A moment bootstrap for the Hubbard model on the kagome lattice at n = 1/3

Spin-½ electrons move on an infinite two-dimensional lattice with sites A, B and C in each cell. Each cell's bonds, with the far end's cell offset in brackets, are A–B, A–C, B–C, B–A(1,0), C–A(0,1), B–C(1,−1). Each site has four bonds.

  H = −Σ_bonds t T_ij + Σ_sites U d_i,

with T_ij = Σ_σ (c†_iσ c_jσ + h.c.), n_i = n_i↑ + n_i↓ and d_i = n_i↑ n_i↓. Here t = 1 and U = 2. There are n = 1/3 electrons per site, or 1 per cell, and e is the ground-state energy per site. Which families of operators raise the lower bound on e most?

Bounds on e are rounded outwards (lower ones down, upper ones up). Gaps and percentages come from the rounded bounds.

For any operators O_a, the matrix ⟨O_a† O_b⟩ is positive semidefinite. The expectation values (moments) of a ground state averaged over the symmetries of H obey this. So the least energy of all symmetric moments that do, and that have the given density, is a lower bound, which a sum of squares certifies. Sites are named by position, so B10 is site B of cell (1,0). The equation of motion
  [c↑(A11), H] = −[c↑(B01) + c↑(C10) + c↑(B11) + c↑(C11)] + 2 n↓(A11) c↑(A11)
suggests which O to try.

Positive density matrices on single bonds, kept throughout, give e ≥ −1.33334. At that optimum the amplitudes g = ⟨c†_i↑ c_j↑⟩ around a site have Σg² = 4 × 0.1667² ≈ 0.111, within Pauli's limit ⟨n↑⟩(1 − ⟨n↑⟩) = 0.167 × 0.833 ≈ 0.139. Operators are taken from windows: those of radius 0 to 2, counted in bonds, around the sites A00 B00 C00 hold 3, 9 and 21 sites. Taking as O every c_i and c†_i in the largest window gives −1.11305. That optimum has Σg² = 4 × 0.139² ≈ 0.077. The site is empty, spin up, spin down or doubly occupied with probabilities 0.667, 0.1665, 0.1665 and 0, for which Cauchy–Schwarz allows 0.1665(√0.667 + √0)² ≈ 0.111. Adding b_iσ = (2n_i,−σ − 1)c_iσ gives −1.08164. With windows of radius 0, 1 and 2 this bound is −1.33334, −1.13737 and −1.08164.

Upper bounds come from trial states. Uncorrelated sites, filled at random so as to minimize just the on-site terms, have energy 0. A Hartree–Fock state with no appreciable local spins and about equal densities on all sites gives e ≤ −1.00647. Separate strips holding 8/9 of the bonds, in matrix-product states of bond dimension 50, give e ≤ −0.93642. A gap is the distance from a lower bound to −1.00647, relative to the energy 1.00647 gained over the uncorrelated sites.

Each round now tries every remaining family and keeps the best. One-site operators fill the window of radius 2, and the others that of radius 1, which has 12 bonds. Here a pair i, j is a bond; a triple i, j, k is any three connected sites; l is two bonds from i; ñ_i = n_i − 1; S is the spin. Adjoints and all spin components are included. The 3-site ρ is the density matrix of the sites A00 B00 C00, A01 B01 C10 and A00 B00 A10. A ground state also has ⟨[H, O]⟩ = 0, which is tried for number-conserving O of low degree whose equation needs no new moments. Each entry is the rise of the rounded lower bound, in percent of the distance 0.07517 from −1.08164 to the upper bound, and 0 stands for anything under 0.05.
family | new moments at first | round 1 | round 2 | round 3 | round 4
{n_i, n_i², S_i, c†_i c_j} | 149 | 0.1 | 0 | 0 | 0
{c_i c_i, c_i c_j} | 53 | 0 | 0 | 0 | 0
ñ_i c_j | 105 | 11.2 | 0.6 | kept | kept
S_i c_j | 132 | 14.3 | kept | kept | kept
c†_i c_j c_j | 106 | 1.3 | 0.5 | 0.9 | kept
S_i S_j | 29 | 0 | 0 | 0 | 0
S_i b_j | 132 | 6.9 | 0.1 | 0 | 0
ñ_i ñ_j c_k | 495 | 0 | 0 | 0 | 0
c_i c_l | 30 | 0 | 0 | 0 | 0
3-site ρ | 114 | 0.8 | 0.3 | 0.1 | 0.1
⟨[H, O]⟩ = 0 | 0 | 0.1 | 0.3 | 0.2 | 0.2
Most of what ñ_i c_j offered in round 1 is also supplied by S_i c_j. Most of what S_i b_j offered in round 1 is also supplied by S_i c_j.

In the ladder each row adds to those above it. The last columns are some uncertified means at one optimum. Sums and limits use their unrounded values.
added | moments | largest matrix | seconds for this solve alone | lower bound | gap | d_i | T_ij | S_i·S_j | Σg² | its Cauchy–Schwarz limit
bonds only | 10 | 4 | <0.1 | −1.33334 | 32% | 0.000 | 0.667 | 0.000 | 0.111 | 0.111
c_i | 23 | 21 | <0.1 | −1.11305 | 11% | 0.000 | 0.557 | −0.009 | 0.077 | 0.111
b_i | 53 | 42 | <0.1 | −1.08164 | 7.5% | 0.008 | 0.549 | −0.046 | 0.075 | 0.132
S_i c_j | 185 | 66 | 0.2 | −1.07092 | 6.4% | 0.016 | 0.551 | −0.027 | 0.076 | 0.137
ñ_i c_j | 335 | 90 | 0.5 | −1.07048 | 6.4% | 0.016 | 0.551 | −0.027 | 0.076 | 0.137
c†_i c_j c_j | 531 | 114 | 1 | −1.06984 | 6.3% | 0.016 | 0.551 | −0.027 | 0.076 | 0.137
⟨[H, O]⟩ = 0 | 531 | 114 | 1 | −1.06967 | 6.3% | 0.017 | 0.552 | −0.027 | 0.076 | 0.137
all the others at once | 1884 | 186 | 13 | −1.06957 | 6.3% | 0.017 | 0.552 | −0.027 | 0.076 | 0.137

From the bound −1.06967 after round 4, leaving out c_i costs 0.11130; b_i costs 0.00875; S_i c_j costs 0.00251; c†_i c_j c_j costs 0.00068; ñ_i c_j costs 0.00059; ⟨[H, O]⟩ = 0 costs 0.00017.

The gap 0.06310 of the best bound splits among the terms of H by the difference of their uncertified means:
term | coefficient per site | mean in the bound | in the best trial state | part of the gap
d_i | 2 | 0.0171 | 0.0278 | 0.021
T_ij | −2 | 0.5518 | 0.5310 | 0.042

Result: −1.06957 ≤ e ≤ −1.00647, a gap of 6.3%.